A sum of squares for free fermions on a graph of seven sites and eight bonds

The c are fermion operators, and n = c†c. There are N particles. Enclose the lowest eigenvalue E₀ of
  H = −3n₂ − n₄ − (c†₁c₂ + c†₁c₃ + c†₂c₄ + 2c†₃c₄ + c†₃c₅ + c†₄c₆ + c†₅c₆ + c†₆c₇ + h.c.); N = 5

Bounds are rounded outwards (lower ones down, upper ones up). Unless stated otherwise, percentages come from the rounded numbers as printed.

The aim is to write the energy as a constant plus squares A†A, whose means cannot be negative. H is unchanged by complex conjugation. Average the ground state over the group that this generates, and write ≃ between operators that then have equal means. Then H ≃ −3n₂ − n₄ − 2c†₁c₂ − 2c†₁c₃ − 2c†₂c₄ − 4c†₃c₄ − 2c†₃c₅ − 2c†₄c₆ − 2c†₅c₆ − 2c†₆c₇. Take
  A₁ = c₁ − c₄ − 2c₅ + 4c₆ − 3c₇
    A₁†A₁ = n₁ + n₄ + 4n₅ + 16n₆ + 9n₇ − (c†₁c₄ + 2c†₁c₅ − 4c†₁c₆ + 3c†₁c₇ − 2c†₄c₅ + 4c†₄c₆ − 3c†₄c₇ + 8c†₅c₆ − 6c†₅c₇ + 12c†₆c₇ + h.c.) ≃ n₁ + n₄ + 4n₅ + 16n₆ + 9n₇ − 2c†₁c₄ − 4c†₁c₅ + 8c†₁c₆ − 6c†₁c₇ + 4c†₄c₅ − 8c†₄c₆ + 6c†₄c₇ − 16c†₅c₆ + 12c†₅c₇ − 24c†₆c₇
  A₂ = 6c₁ − 9c₃ + 7c₄ + 4c₅ − 3c₆
    A₂†A₂ = 36n₁ + 81n₃ + 49n₄ + 16n₅ + 9n₆ − (54c†₁c₃ − 42c†₁c₄ − 24c†₁c₅ + 18c†₁c₆ + 63c†₃c₄ + 36c†₃c₅ − 27c†₃c₆ − 28c†₄c₅ + 21c†₄c₆ + 12c†₅c₆ + h.c.) ≃ 36n₁ + 81n₃ + 49n₄ + 16n₅ + 9n₆ − 108c†₁c₃ + 84c†₁c₄ + 48c†₁c₅ − 36c†₁c₆ − 126c†₃c₄ − 72c†₃c₅ + 54c†₃c₆ + 56c†₄c₅ − 42c†₄c₆ − 24c†₅c₆
  A₃ = c†₁ + 3c†₂ + c†₄
    A₃†A₃ = 11 − n₁ − 9n₂ − n₄ − (3c†₁c₂ + c†₁c₄ + 3c†₂c₄ + h.c.) ≃ 11 − n₁ − 9n₂ − n₄ − 6c†₁c₂ − 2c†₁c₄ − 6c†₂c₄
  A₄ = 2c†₁ + 9c†₃ + 9c†₄ + 4c†₅ + 3c†₆
    A₄†A₄ = 191 − 4n₁ − 81n₃ − 81n₄ − 16n₅ − 9n₆ − (18c†₁c₃ + 18c†₁c₄ + 8c†₁c₅ + 6c†₁c₆ + 81c†₃c₄ + 36c†₃c₅ + 27c†₃c₆ + 36c†₄c₅ + 27c†₄c₆ + 12c†₅c₆ + h.c.) ≃ 191 − 4n₁ − 81n₃ − 81n₄ − 16n₅ − 9n₆ − 36c†₁c₃ − 36c†₁c₄ − 16c†₁c₅ − 12c†₁c₆ − 162c†₃c₄ − 72c†₃c₅ − 54c†₃c₆ − 72c†₄c₅ − 54c†₄c₆ − 24c†₅c₆
  A₅ = c†₁ − c†₄ − 2c†₅ − 4c†₆ − 3c†₇
    A₅†A₅ = 31 − n₁ − n₄ − 4n₅ − 16n₆ − 9n₇ + (c†₁c₄ + 2c†₁c₅ + 4c†₁c₆ + 3c†₁c₇ − 2c†₄c₅ − 4c†₄c₆ − 3c†₄c₇ − 8c†₅c₆ − 6c†₅c₇ − 12c†₆c₇ + h.c.) ≃ 31 − n₁ − n₄ − 4n₅ − 16n₆ − 9n₇ + 2c†₁c₄ + 4c†₁c₅ + 8c†₁c₆ + 6c†₁c₇ − 4c†₄c₅ − 8c†₄c₆ − 6c†₄c₇ − 16c†₅c₆ − 12c†₅c₇ − 24c†₆c₇
Let W = 3A₁†A₁ + A₂†A₂ + 24A₃†A₃ + A₄†A₄ + 3A₅†A₅, and compare it with the energy term by term:
operator | coefficient in W | in 72H
c†₁c₂ | 24·(−6) = −144 | −144
c†₁c₃ | −108 − 36 = −144 | −144
c†₂c₄ | 24·(−6) = −144 | −144
c†₃c₄ | −126 − 162 = −288 | −288
c†₃c₅ | −72 − 72 = −144 | −144
c†₄c₆ | 3·(−8) − 42 − 54 + 3·(−8) = −144 | −144
c†₅c₆ | 3·(−16) − 24 − 24 + 3·(−16) = −144 | −144
c†₆c₇ | 3·(−24) + 3·(−24) = −144 | −144
n₂ | 24·(−9) = −216 | −216
n₄ | 3 + 49 + 24·(−1) − 81 + 3·(−1) = −56 | −72
n₁ | 3 + 36 + 24·(−1) − 4 + 3·(−1) = 8 | 0
c†₁c₄ | 3·(−2) + 84 + 24·(−2) − 36 + 3·2 = 0 | 0
c†₁c₅ | 3·(−4) + 48 − 16 + 3·4 = 32 | 0
c†₁c₆ | 3·8 − 36 − 12 + 3·8 = 0 | 0
c†₁c₇ | 3·(−6) + 3·6 = 0 | 0
c†₄c₅ | 3·4 + 56 − 72 + 3·(−4) = −16 | 0
c†₄c₇ | 3·6 + 3·(−6) = 0 | 0
n₅ | 3·4 + 16 − 16 + 3·(−4) = 0 | 0
c†₅c₇ | 3·12 + 3·(−12) = 0 | 0
n₆ | 3·16 + 9 − 9 + 3·(−16) = 0 | 0
n₇ | 3·9 + 3·(−9) = 0 | 0
n₃ | 81 − 81 = 0 | 0
c†₃c₆ | 54 − 54 = 0 | 0
1 | 24·11 + 191 + 3·31 = 548 | 0
So 72H ≃ W − 548 − 8n₁ − 16n₄ − 32c†₁c₅ + 16c†₄c₅. As ⟨W⟩ ≥ 0 and products of n's have means in [0, 1] and the other terms in [−½, ½], E₀ ≥ (−548 − 8 − 16 − 16 − 8)/72 = −149/18 ≥ −8.2778.

For an upper bound, take the product (unnormalized; a ket lists its sites' occupations, and its own creation operators stand in the order of those sites):
  3|1110⟩ + 4|1101⟩ − |1011⟩ − 2|0111⟩ on sites 1, 2, 3 and 4, with ⟨c†₁c₂⟩ = 1/15, ⟨c†₁c₃⟩ = 4/15, ⟨c†₂c₄⟩ = 1/10, ⟨c†₃c₄⟩ = 2/5, ⟨n₂⟩ = 29/30, ⟨n₄⟩ = 7/10
  2|110⟩ + 3|101⟩ + 2|011⟩ on sites 5, 6 and 7, with ⟨c†₅c₆⟩ = ⟨c†₆c₇⟩ = 6/17
The blocks are created one after another. Between two of them, hopping has mean 0, and densities are independent. This gives −2·(1/15) − 2·(4/15) − 2·(1/10) − 4·(2/5) − 4·(6/17) = −989/255 from the hopping and −3·(29/30) − 7/10 = −18/5 from the site terms. So ⟨H⟩ = −1907/255 ≤ −7.4784.

Hence −8.2778 ≤ E₀ ≤ −7.4784, a gap of 21% of the energy that the trial state gains by hopping (3.878). Numerically (uncertified) E₀ ≈ −7.7545, so the lower bound has 65% of the slack. Of the unrounded lower bound's slack in the ground state, in shares rounded to add up, the squares in turn hold 1%, 16%, 9%, 1%, under 1%, and the leftover terms 73%.